# A lower bound for every wave function made of electron pairs in fixed orbitals: 6 electrons in 6 orbitals of vinyl acetate with its H7–C1–C2–O3 dihedral at 0°

Vinyl acetate (C₄H₆O₂, SMILES C=COC(C)=O, with its heavy atoms numbered from the left), with its H7–C1–C2–O3 dihedral at 0°. Bond lengths in Å: C1–C2 1.32; C4–O6 1.20; C1–H8 1.07. We keep 6 electrons in 6 localized RHF/6-31G* orbitals, and freeze the other 40. Filled in the mean field: 1 = σ(C1–H8), 2 = π(C4–O6), 3 = π(C1–C2). Empty: 4 = π*(C4–O6), 5 = π*(C1–C2), 6 = σ*(C1–H8). Only h_pp and the Coulomb and exchange integrals are kept, as no others matter below.

H = Σ h_pq E_pq + ½ Σ (pq|rs) (E_pq E_rs − δ_qr E_ps), where E_pq = a†_p↑ a_q↑ + a†_p↓ a_q↓. It is defined by these rounded integrals, in units of 5 millihartree, with h_pq = h_qp and (pq|rs) = (qp|rs) = (rs|pq). Any others are zero.
h11 = −474, h22 = −343, h33 = −384, h44 = −245, h55 = −325, h66 = −290
(11|11) = 140, (11|22) = 24, (11|33) = 76, (11|44) = 26, (11|55) = 78, (11|66) = 129, (22|22) = 123, (22|33) = 32, (22|44) = 101, (22|55) = 34, (22|66) = 24, (33|33) = 93, (33|44) = 35, (33|55) = 93, (33|66) = 75, (44|44) = 110, (44|55) = 38, (44|66) = 26, (55|55) = 99, (55|66) = 77, (66|66) = 130
(13|13) = 4, (15|15) = 5, (16|16) = 31, (24|24) = 27, (35|35) = 27, (36|36) = 2, (45|45) = 1, (56|56) = 3

Proved bounds are rounded outwards, the gaps between them come from the printed numbers, and a number after “at most” is rounded up. Means, estimates and other approximate numbers below are rounded one at a time, so a list of them can miss its exact total in the last digit, and one that shows as zero may just be small.

Let E be the lowest energy of 6 electrons among states in which each of these orbitals is either empty or doubly occupied (seniority zero). They include perfect pairing, the antisymmetrized geminal power and pair coupled cluster in these orbitals, so a lower bound on E limits the expectation value of H in any of those wave functions.

## Pairs as hard-core bosons

Let b_p = a_p↓ a_p↑ and N_p = b_p†b_p, which is 0 or 1. The b of different orbitals commute, and b_p b_p† = 1 − N_p. On these states
H = Σ_p (2 h_pp + (pp|pp)) N_p + Σ_{p<q} (4 (pp|qq) − 2 K_pq) N_p N_q + Σ_{p<q} K_pq (b_p†b_q + b_q†b_p),
with K_pq = (pq|pq). Count departures from the mean-field state Φ by x_i = 1 − N_i for its filled orbitals and x_a = N_a for its empty ones. Then the first two sums are
D = −1526 + 416 x1 + 339 x2 + 251 x3 + 214 x4 + 205 x5 + 396 x6 + 96 x1x2 + 296 x1x3 − 104 x1x4 − 302 x1x5 − 454 x1x6 + 128 x2x3 − 350 x2x4 − 136 x2x5 − 96 x2x6 − 140 x3x4 − 318 x3x5 − 296 x3x6 + 150 x4x5 + 104 x4x6 + 302 x5x6

## A trial state

Moving a pair from i to a raises D by some Δ. If that were the only excitation, it would have the amplitude −t, with t = K/(Δ/2 + √(Δ²/4 + K²)), and would lower the energy by K t. These are the main ones.

| i → a | K | Δ | t | K t |
| --- | --- | --- | --- | --- |
| 1 → 5 | 5 | 319 | 0.016 | 0.08 |
| 1 → 6 | 31 | 358 | 0.08595 | 2.66 |
| 2 → 4 | 27 | 203 | 0.1307 | 3.53 |
| 3 → 5 | 27 | 138 | 0.1887 | 5.09 |
| 3 → 6 | 2 | 351 | 0.006 | 0.01 |

Tuning the amplitudes numerically for the lowest energy gives
ψ = exp(−0.01 b5†b1 − 0.09 b6†b1 − 0.13 b4†b2 − 0.19 b5†b3) Φ.
Summing exactly over its 10 configurations gives ⟨x⟩ ≈ (0.008, 0.017, 0.035, 0.017, 0.035, 0.008). D has the mean −1514.91 and the hops −22.41, both rounded up, so E ≤ −1537.32.

## A nearly linear bound on D

The squares will need a positive multiple of each x, so first get rid of most of D's products. They are large, but they are nearly those of the square of the total charge. With y_i = −x_i and y_a = x_a, the sum Σ y is zero, so we may subtract (Σ λ_p y_p)(Σ y). That takes λ_p + λ_q from the coefficient of each y_p y_q, and λ_p from that of x_p, as x² = x. If every y_p y_q had the same coefficient, taking each λ to be half of it would remove them all. In general we tune the λ numerically for the best final bound, together with the bounds on the products that remain. That tuning allows the square of any combination of the b, or of the b†, and not only the simpler squares in the next section. Tuning the λ, with general squares and nothing rounded, reaches a lower bound of about −1537.41 (computed, not proved). With
λ = (131, −35, 163, −23, 171, 131),
D = −1526 + 285 x1 + 374 x2 + 88 x3 + 237 x4 + 34 x5 + 265 x6 + 2 x1x3 + 4 x1x4 − 192 x1x6 − 408 x2x4 + 16 x3x5 − 2 x3x6 + 2 x4x5 − 4 x4x6
Keep each positive product k_ia x_i x_a whose filled and empty orbitals are joined by a hop, and drop the other positive products. Bound each negative one by its own x, using x_p (1 − x_q) ≥ 0:
−192 x1x6 ≥ −192 x6, −408 x2x4 ≥ −276 x2 − 132 x4, −2 x3x6 ≥ −2 x6, −4 x4x6 ≥ −4 x6
That leaves
D ≥ −1526 + 285 x1 + 98 x2 + 88 x3 + 105 x4 + 34 x5 + 67 x6 + 16 x3x5

## Squares that vanish to first order

To first order in its amplitudes, a state like ψ is annihilated by B_i = b_i† + Σ_a t_ia b_a† and by B_a = b_a + Σ_i t_ia b_i. Subtract Σ z_p B_p†B_p from H. Subtract the square of b_i†b_a + t_ia too, with the weight k_ia, which uses up a kept product and costs k_ia t_ia². That removes the hop between i and a exactly if t_ia = K_ia/(z_i + z_a + k_ia). The squares of the B also contain z_p x_p + r_p (1 − x_p), where r_p = Σ_q z_q t_pq², which we round up, and the r are what lowers the bound. A hop c between two filled or two empty orbitals becomes a square when |c| (x_p + x_q) is added, so that is taken from the x too. The z should be as large as all this allows. Subtracting μ Σ y trades the filled orbitals' coefficients against the empty ones'. The numerically tuned value μ = −27 leaves room for
z = (255, 73.2, 59.6, 132.2, 59.9, 93.5)
B1 = b1† + (5/314.9) b5† + (31/348.5) b6†
B2 = b2† + (27/205.4) b4†
B3 = b3† + (27/135.5) b5† + (2/153.1) b6†
B4 = b4 + (27/205.4) b2
B5 = b5 + (5/314.9) b1 + (27/135.5) b3
B6 = b6 + (31/348.5) b1 + (2/153.1) b3

The squares' cross terms also change the hops between two filled or two empty orbitals, to c = K_pq − Σ_s z_s t_ps t_qs. The table below adds up their unrounded sizes for each orbital, and rounds up. The c are about
0.00 for 1–2, 3.70 for 1–3, 0.00 for 2–3, 1.00 for 4–5, 0.00 for 4–6, 2.48 for 5–6

| orbital | coefficient of x, with μ | z | r | sizes of its leftover hops | what is left |
| --- | --- | --- | --- | --- | --- |
| 1 | 258 | 255 | 0.755 | 3.71 | 0.045 |
| 2 | 71 | 73.2 | 2.285 | 0 | 0.085 |
| 3 | 61 | 59.6 | 2.395 | 3.71 | 0.085 |
| 4 | 132 | 132.2 | 1.265 | 1 | 0.065 |
| 5 | 61 | 59.9 | 2.431 | 3.49 | 0.041 |
| 6 | 94 | 93.5 | 2.028 | 2.49 | 0.038 |

No leftover is negative. The terms k t² add up to at most 0.636. Hence E ≥ −1526 − 0.755 − 2.285 − 2.395 − 1.265 − 2.431 − 2.028 − 0.636 = −1537.795.

The lower bound is at most 0.48 below the upper bound. Evaluating each nonnegative part in ψ shows where that slack lies.

| part | slack |
| --- | --- |
| the squares for the filled orbitals | 0.03 |
| the squares for the empty orbitals | 0.02 |
| the squares for the leftover hops | 0.34 |
| the squares of the b_i†b_a + t | 0.02 |
| the products that were dropped or bounded | 0.05 |
| the leftover terms in x, and rounding | 0.01 |
| rounding of the total and of the rows above | 0.01 |

## Putting the other hops to work

A hop K between two filled or two empty orbitals was paid for by the plain square of b_p + b_q or its adjoint, which doesn't vanish on ψ. Use the square of B_p + B_q instead. It pays for part of the main hops as well, and should win back up to about K Σ_s (t_ps + t_qs)².

| hop | K | estimated gain |
| --- | --- | --- |
| 1–3 | 4 | 0.23 |
| 4–5 | 1 | 0.06 |
| 5–6 | 3 | 0.17 |

Do this for 1–3, 4–5 and 5–6. So subtract Σ Z_pq B_p†B_q, where the matrix Z has z on its diagonal and these K off it, and is positive definite. The amplitudes must now solve Σ_j Z_ij t_ja + Σ_b t_ib Z_ba + k_ia t_ia = K_ia, and r_p = Σ t_pq Z_qs t_sp. With μ = −27, take
z = (258.4, 73.2, 62.9, 133.2, 62.8, 95.5)
B1 = b1† + 0.0124 b5† + 0.0874 b6†
B2 = b2† + 0.1308 b4† − 0.001 b5†
B3 = b3† − 0.001 b4† + 0.1901 b5† + 0.0068 b6†
B4 = b4 + 0.1308 b2 − 0.001 b3
B5 = b5 + 0.0124 b1 − 0.001 b2 + 0.1901 b3
B6 = b6 + 0.0874 b1 + 0.0068 b3

The squares' cross terms also change the hops between two filled or two empty orbitals, to c = K_pq − Z_pq − Σ t_ps Z_su t_uq. The table below adds up their unrounded sizes for each orbital, and rounds up. The c are about
0.00 for 1–2, −0.25 for 1–3, 0.00 for 2–3, 0.02 for 4–5, 0.00 for 4–6, −0.43 for 5–6

| orbital | coefficient of x, with μ | z | r | sizes of its leftover hops | what is left |
| --- | --- | --- | --- | --- | --- |
| 1 | 258 | 258.4 | 0.746 | 0.26 | 0.086 |
| 2 | 71 | 73.2 | 2.279 | 0.01 | 0.069 |
| 3 | 61 | 62.9 | 2.282 | 0.26 | 0.122 |
| 4 | 132 | 133.2 | 1.253 | 0.03 | 0.023 |
| 5 | 61 | 62.8 | 2.332 | 0.45 | 0.082 |
| 6 | 94 | 95.5 | 1.982 | 0.43 | 0.052 |

No leftover is negative. Rounding the amplitudes leaves hops between filled and empty orbitals whose sizes add up to at most 0.046. The terms k t² add up to at most 0.579. Hence E ≥ −1526 − 0.746 − 2.279 − 2.282 − 1.253 − 2.332 − 1.982 − 0.046 − 0.579 = −1537.499.

The lower bound is at most 0.18 below the upper bound. Evaluating each nonnegative part in ψ shows where that slack lies.

| part | slack |
| --- | --- |
| the squares for the filled orbitals | 0.01 |
| the squares for the empty orbitals | 0.01 |
| the squares for the leftover hops | 0.03 |
| the squares of the b_i†b_a + t | 0.02 |
| the products that were dropped or bounded | 0.05 |
| the leftover terms in x, and rounding | 0.06 |

## Testing a natural-orbital functional

Piris's functional PNOF7 prescribes the means of x_p x_q and b_p†b_q directly, without a wave function. Pair the orbitals as 1–6, 2–4 and 3–5, and let φ_p = √(⟨x_p⟩(1 − ⟨x_p⟩)). The two orbitals of a pair are excited together, with ⟨b_i†b_a⟩ = −φ_i. Orbitals of different pairs are excited independently, and yet have ⟨b_p†b_q⟩ = −φ_p φ_q. With ⟨x⟩ = 0.009, 0.017 and 0.038 for the pairs, which is near its minimum, and 0 for any other orbital, its energy is about −1537.80. That is below the bound, so no paired state has these means, and some part of the proof must be negative for them.

| part | value for PNOF7 |
| --- | --- |
| the squares for the filled orbitals | −0.26 |
| the squares for the empty orbitals | −0.23 |
| the squares for the leftover hops | 0.06 |
| the squares of the b_i†b_a + t | 0.02 |
| the products that were dropped or bounded | 0.06 |
| the leftover terms in x, and rounding | 0.06 |
| rounding of the total and of the rows above | −0.01 |

## Result

So, rounding outwards, −1537.50 ≤ E ≤ −1537.32 is proved for this Hamiltonian. The window is 0.18 wide (about 0.90 millihartree), against the 11.32 by which the upper bound lies below the mean-field determinant. Diagonalizing in floating point gives E ≈ −1537.34, which isn't part of the proof.

# The same method for 6 electrons in 6 orbitals of vinyl acetate with its H7–C1–C2–O3 dihedral at 65°

Vinyl acetate (C₄H₆O₂, SMILES C=COC(C)=O, with its heavy atoms numbered from the left), turned about its C1–C2 bond so that the dihedral H7–C1–C2–O3 is 65° (from 0°). Bond lengths in Å: C1–C2 1.32; C4–O6 1.20; C1–H8 1.07. We keep 6 electrons in 6 localized RHF/6-31G* orbitals, and freeze the other 40. Filled in the mean field: 1 = σ(C1–H8), 2 = π(C4–O6), 3 = π(C1–C2). Empty: 4 = π*(C4–O6), 5 = π*(C1–C2), 6 = σ*(C1–H8). Only h_pp and the Coulomb and exchange integrals are kept, as no others matter below.

H = Σ h_pq E_pq + ½ Σ (pq|rs) (E_pq E_rs − δ_qr E_ps), where E_pq = a†_p↑ a_q↑ + a†_p↓ a_q↓. It is defined by these rounded integrals, in units of 5 millihartree, with h_pq = h_qp and (pq|rs) = (qp|rs) = (rs|pq). Any others are zero.
h11 = −473, h22 = −343, h33 = −380, h44 = −246, h55 = −319, h66 = −292
(11|11) = 138, (11|22) = 24, (11|33) = 78, (11|44) = 26, (11|55) = 75, (11|66) = 129, (22|22) = 123, (22|33) = 32, (22|44) = 101, (22|55) = 35, (22|66) = 24, (33|33) = 91, (33|44) = 35, (33|55) = 92, (33|66) = 77, (44|44) = 110, (44|55) = 39, (44|66) = 26, (55|55) = 100, (55|66) = 75, (66|66) = 130
(13|13) = 4, (15|15) = 4, (16|16) = 31, (24|24) = 27, (34|34) = 1, (35|35) = 26, (36|36) = 3, (45|45) = 1, (56|56) = 3

Let E be the lowest energy of 6 electrons among states in which each of these orbitals is either empty or doubly occupied (seniority zero).

## Pairs as hard-core bosons

On these states
H = Σ_p (2 h_pp + (pp|pp)) N_p + Σ_{p<q} (4 (pp|qq) − 2 K_pq) N_p N_q + Σ_{p<q} K_pq (b_p†b_q + b_q†b_p),
with K_pq = (pq|pq). Count departures from the mean-field state Φ by x_i = 1 − N_i for its filled orbitals and x_a = N_a for its empty ones. Then the first two sums are
D = −1512 + 408 x1 + 339 x2 + 237 x3 + 210 x4 + 210 x5 + 398 x6 + 96 x1x2 + 304 x1x3 − 104 x1x4 − 292 x1x5 − 454 x1x6 + 128 x2x3 − 350 x2x4 − 140 x2x5 − 96 x2x6 − 138 x3x4 − 316 x3x5 − 302 x3x6 + 154 x4x5 + 104 x4x6 + 294 x5x6

## A trial state

| i → a | K | Δ | t | K t |
| --- | --- | --- | --- | --- |
| 1 → 5 | 4 | 326 | 0.012 | 0.05 |
| 1 → 6 | 31 | 352 | 0.0874 | 2.71 |
| 2 → 4 | 27 | 199 | 0.1333 | 3.60 |
| 3 → 4 | 1 | 309 | 0.003 | 0.00 |
| 3 → 5 | 26 | 131 | 0.191 | 4.97 |
| 3 → 6 | 3 | 333 | 0.009 | 0.03 |

Tuning the amplitudes numerically for the lowest energy gives
ψ = exp(−0.01 b5†b1 − 0.09 b6†b1 − 0.13 b4†b2 − 0.19 b5†b3 − 0.01 b6†b3) Φ.
Summing exactly over its 12 configurations gives ⟨x⟩ ≈ (0.008, 0.017, 0.035, 0.017, 0.035, 0.008). D has the mean −1501.23 and the hops −22.07, both rounded up, so E ≤ −1523.30.

## A nearly linear bound on D

With y_i = −x_i and y_a = x_a, the sum Σ y is zero, so we may subtract (Σ λ_p y_p)(Σ y). Tuning the λ, with general squares and nothing rounded, reaches a lower bound of about −1523.53 (computed, not proved). With
λ = (125, −29, 157, −19, 169, 125),
D = −1512 + 283 x1 + 368 x2 + 80 x3 + 229 x4 + 41 x5 + 273 x6 + 22 x1x3 + 2 x1x4 + 2 x1x5 − 204 x1x6 − 398 x2x4 + 10 x3x5 − 20 x3x6 + 4 x4x5 − 2 x4x6
Keep each positive product k_ia x_i x_a whose filled and empty orbitals are joined by a hop, and drop the other positive products. Bound each negative one by its own x, using x_p (1 − x_q) ≥ 0:
−204 x1x6 ≥ −60 x1 − 144 x6, −398 x2x4 ≥ −288 x2 − 110 x4, −20 x3x6 ≥ −20 x6, −2 x4x6 ≥ −2 x6
That leaves
D ≥ −1512 + 223 x1 + 80 x2 + 80 x3 + 119 x4 + 41 x5 + 107 x6 + 2 x1x5 + 10 x3x5

## Squares that vanish to first order

Subtract Σ z_p B_p†B_p from H. Subtract the square of b_i†b_a + t_ia too, with the weight k_ia, which uses up a kept product and costs k_ia t_ia². That removes the hop between i and a exactly if t_ia = K_ia/(z_i + z_a + k_ia). The numerically tuned value μ = −19 leaves room for
z = (201.4, 63.3, 59.6, 138.1, 58.9, 125.2)
B1 = b1† + (4/262.3) b5† + (31/326.6) b6†
B2 = b2† + (27/201.4) b4†
B3 = b3† + (1/197.7) b4† + (26/128.5) b5† + (3/184.8) b6†
B4 = b4 + (27/201.4) b2 + (1/197.7) b3
B5 = b5 + (4/262.3) b1 + (26/128.5) b3
B6 = b6 + (31/326.6) b1 + (3/184.8) b3

The squares' cross terms also change the hops between two filled or two empty orbitals, to c = K_pq − Σ_s z_s t_ps t_qs. The table below adds up their unrounded sizes for each orbital, and rounds up. The c are about
0.00 for 1–2, 3.63 for 1–3, −0.09 for 2–3, 0.94 for 4–5, 0.00 for 4–6, 2.51 for 5–6

| orbital | coefficient of x, with μ | z | r | sizes of its leftover hops | what is left |
| --- | --- | --- | --- | --- | --- |
| 1 | 204 | 201.4 | 1.142 | 3.63 | 0.112 |
| 2 | 61 | 63.3 | 2.483 | 0.1 | 0.083 |
| 3 | 61 | 59.6 | 2.448 | 3.72 | 0.128 |
| 4 | 138 | 138.1 | 1.14 | 0.95 | 0.09 |
| 5 | 60 | 58.9 | 2.487 | 3.46 | 0.127 |
| 6 | 126 | 125.2 | 1.831 | 2.52 | 0.111 |

No leftover is negative. The terms k t² add up to at most 0.41. Hence E ≥ −1512 − 1.142 − 2.483 − 2.448 − 1.14 − 2.487 − 1.831 − 0.41 = −1523.941.

The lower bound is at most 0.65 below the upper bound.

| part | slack |
| --- | --- |
| the squares for the filled orbitals | 0.03 |
| the squares for the empty orbitals | 0.03 |
| the squares for the leftover hops | 0.35 |
| the squares of the b_i†b_a + t | 0.02 |
| the products that were dropped or bounded | 0.20 |
| the leftover terms in x, and rounding | 0.02 |

## Putting the other hops to work

A hop K between two filled or two empty orbitals was paid for by the plain square of b_p + b_q or its adjoint, which doesn't vanish on ψ. Use the square of B_p + B_q instead.

| hop | K | estimated gain |
| --- | --- | --- |
| 1–3 | 4 | 0.24 |
| 4–5 | 1 | 0.06 |
| 5–6 | 3 | 0.18 |

Do this for 1–3, 4–5 and 5–6. So subtract Σ Z_pq B_p†B_q, where the matrix Z has z on its diagonal and these K off it, and is positive definite. The amplitudes must now solve Σ_j Z_ij t_ja + Σ_b t_ib Z_ba + k_ia t_ia = K_ia, and r_p = Σ t_pq Z_qs t_sp. With μ = −19, take
z = (204.7, 63.3, 62.8, 139, 61.8, 127.3)
B1 = b1† − 0.0001 b4† + 0.011 b5† + 0.0931 b6†
B2 = b2† + 0.1335 b4† − 0.0011 b5†
B3 = b3† + 0.004 b4† + 0.1926 b5† + 0.0108 b6†
B4 = b4 − 0.0001 b1 + 0.1335 b2 + 0.004 b3
B5 = b5 + 0.011 b1 − 0.0011 b2 + 0.1926 b3
B6 = b6 + 0.0931 b1 + 0.0108 b3

The squares' cross terms also change the hops between two filled or two empty orbitals, to c = K_pq − Z_pq − Σ t_ps Z_su t_uq. The table below adds up their unrounded sizes for each orbital, and rounds up. The c are about
0.00 for 1–2, −0.31 for 1–3, −0.09 for 2–3, −0.04 for 4–5, 0.00 for 4–6, −0.41 for 5–6

| orbital | coefficient of x, with μ | z | r | sizes of its leftover hops | what is left |
| --- | --- | --- | --- | --- | --- |
| 1 | 204 | 204.7 | 1.118 | 0.32 | 0.098 |
| 2 | 61 | 63.3 | 2.478 | 0.09 | 0.088 |
| 3 | 61 | 62.8 | 2.324 | 0.4 | 0.124 |
| 4 | 138 | 139 | 1.13 | 0.05 | 0.08 |
| 5 | 60 | 61.8 | 2.372 | 0.46 | 0.112 |
| 6 | 126 | 127.3 | 1.79 | 0.42 | 0.07 |

No leftover is negative. Rounding the amplitudes leaves hops between filled and empty orbitals whose sizes add up to at most 0.047. The terms k t² add up to at most 0.372. Hence E ≥ −1512 − 1.118 − 2.478 − 2.324 − 1.13 − 2.372 − 1.79 − 0.047 − 0.372 = −1523.631.

The lower bound is at most 0.34 below the upper bound.

| part | slack |
| --- | --- |
| the squares for the filled orbitals | 0.01 |
| the squares for the empty orbitals | 0.01 |
| the squares for the leftover hops | 0.03 |
| the squares of the b_i†b_a + t | 0.01 |
| the products that were dropped or bounded | 0.20 |
| the leftover terms in x, and rounding | 0.07 |
| rounding of the total and of the rows above | 0.01 |

## Testing a natural-orbital functional

Piris's functional PNOF7 prescribes the means of x_p x_q and b_p†b_q directly, without a wave function. Pair the orbitals as 1–6, 2–4 and 3–5, and let φ_p = √(⟨x_p⟩(1 − ⟨x_p⟩)). With ⟨x⟩ = 0.009, 0.018 and 0.039 for the pairs, which is near its minimum, and 0 for any other orbital, its energy is about −1523.85. That is below the bound, so no paired state has these means, and some part of the proof must be negative for them.

| part | value for PNOF7 |
| --- | --- |
| the squares for the filled orbitals | −0.28 |
| the squares for the empty orbitals | −0.30 |
| the squares for the leftover hops | 0.08 |
| the squares of the b_i†b_a + t | 0.02 |
| the products that were dropped or bounded | 0.20 |
| the leftover terms in x, and rounding | 0.07 |
| rounding of the total and of the rows above | −0.01 |

## Result

So, rounding outwards, −1523.64 ≤ E ≤ −1523.30 is proved for this Hamiltonian. The window is 0.34 wide (about 1.7 millihartree), against the 11.3 by which the upper bound lies below the mean-field determinant. Diagonalizing in floating point gives E ≈ −1523.32, which isn't part of the proof.

# The same method for 6 electrons in 6 orbitals of vinyl acetate with its H7–C1–C2–O3 dihedral at 85°

Vinyl acetate (C₄H₆O₂, SMILES C=COC(C)=O, with its heavy atoms numbered from the left), turned about its C1–C2 bond so that the dihedral H7–C1–C2–O3 is 85° (from 0°). Bond lengths in Å: C1–C2 1.32; C2–O3 1.38; C4–O6 1.20; C1–H8 1.07. We keep 6 electrons in 6 localized RHF/6-31G* orbitals, and freeze the other 40. Filled in the mean field: 1 = σ(C1–H8), 2 = π(C4–O6), 3 = π(C1–C2). Empty: 4 = π*(C4–O6), 5 = σ*(C1–C2–O3), 6 = σ*(C1–H8). Only h_pp and the Coulomb and exchange integrals are kept, as no others matter below.

H = Σ h_pq E_pq + ½ Σ (pq|rs) (E_pq E_rs − δ_qr E_ps), where E_pq = a†_p↑ a_q↑ + a†_p↓ a_q↓. It is defined by these rounded integrals, in units of 5 millihartree, with h_pq = h_qp and (pq|rs) = (qp|rs) = (rs|pq). Any others are zero.
h11 = −476, h22 = −342, h33 = −373, h44 = −246, h55 = −267, h66 = −294
(11|11) = 135, (11|22) = 25, (11|33) = 83, (11|44) = 27, (11|55) = 67, (11|66) = 127, (22|22) = 123, (22|33) = 31, (22|44) = 102, (22|55) = 39, (22|66) = 24, (33|33) = 91, (33|44) = 33, (33|55) = 83, (33|66) = 81, (44|44) = 110, (44|55) = 46, (44|66) = 26, (55|55) = 110, (55|66) = 65, (66|66) = 130
(13|13) = 6, (15|15) = 3, (16|16) = 31, (24|24) = 28, (35|35) = 18, (36|36) = 4, (45|45) = 1, (56|56) = 2

Let E be the lowest energy of 6 electrons among states in which each of these orbitals is either empty or doubly occupied (seniority zero).

## Pairs as hard-core bosons

On these states
H = Σ_p (2 h_pp + (pp|pp)) N_p + Σ_{p<q} (4 (pp|qq) − 2 K_pq) N_p N_q + Σ_{p<q} K_pq (b_p†b_q + b_q†b_p),
with K_pq = (pq|pq). Count departures from the mean-field state Φ by x_i = 1 − N_i for its filled orbitals and x_a = N_a for its empty ones. Then the first two sums are
D = −1489 + 397 x1 + 337 x2 + 211 x3 + 210 x4 + 290 x5 + 400 x6 + 100 x1x2 + 320 x1x3 − 108 x1x4 − 262 x1x5 − 446 x1x6 + 124 x2x3 − 352 x2x4 − 156 x2x5 − 96 x2x6 − 132 x3x4 − 296 x3x5 − 316 x3x6 + 182 x4x5 + 104 x4x6 + 256 x5x6

## A trial state

| i → a | K | Δ | t | K t |
| --- | --- | --- | --- | --- |
| 1 → 5 | 3 | 425 | 0.007 | 0.02 |
| 1 → 6 | 31 | 351 | 0.0876 | 2.72 |
| 2 → 4 | 28 | 195 | 0.1407 | 3.94 |
| 3 → 5 | 18 | 205 | 0.087 | 1.57 |
| 3 → 6 | 4 | 295 | 0.0136 | 0.05 |

Tuning the amplitudes numerically for the lowest energy gives
ψ = exp(−0.01 b5†b1 − 0.09 b6†b1 − 0.14 b4†b2 − 0.09 b5†b3 − 0.01 b6†b3) Φ.
Summing exactly over its 12 configurations gives ⟨x⟩ ≈ (0.008, 0.019, 0.008, 0.019, 0.008, 0.008). D has the mean −1480.71 and the hops −16.54, both rounded up, so E ≤ −1497.25.

## A nearly linear bound on D

With y_i = −x_i and y_a = x_a, the sum Σ y is zero, so we may subtract (Σ λ_p y_p)(Σ y). Tuning the λ, with general squares and nothing rounded, reaches a lower bound of about −1498.12 (computed, not proved). With
λ = (114, −14, 138, −6, 158, 110),
D = −1489 + 283 x1 + 351 x2 + 73 x3 + 216 x4 + 132 x5 + 290 x6 + 68 x1x3 + 10 x1x5 − 222 x1x6 − 372 x2x4 − 12 x2x5 − 68 x3x6 + 30 x4x5 − 12 x5x6
Keep each positive product k_ia x_i x_a whose filled and empty orbitals are joined by a hop, and drop the other positive products. Bound each negative one by its own x, using x_p (1 − x_q) ≥ 0:
−222 x1x6 ≥ −222 x1, −372 x2x4 ≥ −266 x2 − 106 x4, −12 x2x5 ≥ −12 x5, −68 x3x6 ≥ −12 x3 − 56 x6, −12 x5x6 ≥ −8 x5 − 4 x6
That leaves
D ≥ −1489 + 61 x1 + 85 x2 + 61 x3 + 110 x4 + 112 x5 + 230 x6 + 10 x1x5

## Squares that vanish to first order

Subtract Σ z_p B_p†B_p from H. Subtract the square of b_i†b_a + t_ia too, with the weight k_ia, which uses up a kept product and costs k_ia t_ia². That removes the hop between i and a exactly if t_ia = K_ia/(z_i + z_a + k_ia). The numerically tuned value μ = 27 leaves room for
z = (84.8, 113.6, 83.4, 84.2, 83.2, 202.2)
B1 = b1† + (3/178) b5† + (31/287) b6†
B2 = b2† + (28/197.8) b4†
B3 = b3† + (18/166.6) b5† + (4/285.6) b6†
B4 = b4 + (28/197.8) b2
B5 = b5 + (3/178) b1 + (18/166.6) b3
B6 = b6 + (31/287) b1 + (4/285.6) b3

The squares' cross terms also change the hops between two filled or two empty orbitals, to c = K_pq − Σ_s z_s t_ps t_qs. The table below adds up their unrounded sizes for each orbital, and rounds up. The c are about
0.00 for 1–2, 5.54 for 1–3, 0.00 for 2–3, 1.00 for 4–5, 0.00 for 4–6, 1.72 for 5–6

| orbital | coefficient of x, with μ | z | r | sizes of its leftover hops | what is left |
| --- | --- | --- | --- | --- | --- |
| 1 | 88 | 84.8 | 2.383 | 5.55 | 0.033 |
| 2 | 112 | 113.6 | 1.688 | 0 | 0.088 |
| 3 | 88 | 83.4 | 1.011 | 5.55 | 0.061 |
| 4 | 83 | 84.2 | 2.277 | 1 | 0.077 |
| 5 | 85 | 83.2 | 0.998 | 2.72 | 0.078 |
| 6 | 203 | 202.2 | 1.006 | 1.72 | 0.086 |

No leftover is negative. The terms k t² add up to at most 0.003. Hence E ≥ −1489 − 2.383 − 1.688 − 1.011 − 2.277 − 0.998 − 1.006 − 0.003 = −1498.366.

The lower bound is at most 1.12 below the upper bound.

| part | slack |
| --- | --- |
| the squares for the filled orbitals | 0.06 |
| the squares for the empty orbitals | 0.10 |
| the squares for the leftover hops | 0.17 |
| the squares of the b_i†b_a + t | 0.00 |
| the products that were dropped or bounded | 0.77 |
| the leftover terms in x, and rounding | 0.01 |
| rounding of the total and of the rows above | 0.01 |

We also tried paying for the hops 1–3, 4–5 and 5–6 with squares of B_p + B_q, for an estimated gain of up to 0.28. But the bound rose by only about 0.19, so we stay with the simpler proof.

## Testing a natural-orbital functional

Piris's functional PNOF7 prescribes the means of x_p x_q and b_p†b_q directly, without a wave function. Pair the orbitals as 1–6, 2–4 and 3–5, and let φ_p = √(⟨x_p⟩(1 − ⟨x_p⟩)). With ⟨x⟩ = 0.008, 0.02 and 0.009 for the pairs, which is near its minimum, and 0 for any other orbital, its energy is about −1497.49. That is above the proved bound, so this test doesn't rule these means out.

## Result

So, rounding outwards, −1498.37 ≤ E ≤ −1497.25 is proved for this Hamiltonian. The window is 1.12 wide (about 5.6 millihartree), against the 8.25 by which the upper bound lies below the mean-field determinant. Diagonalizing in floating point gives E ≈ −1497.27, which isn't part of the proof.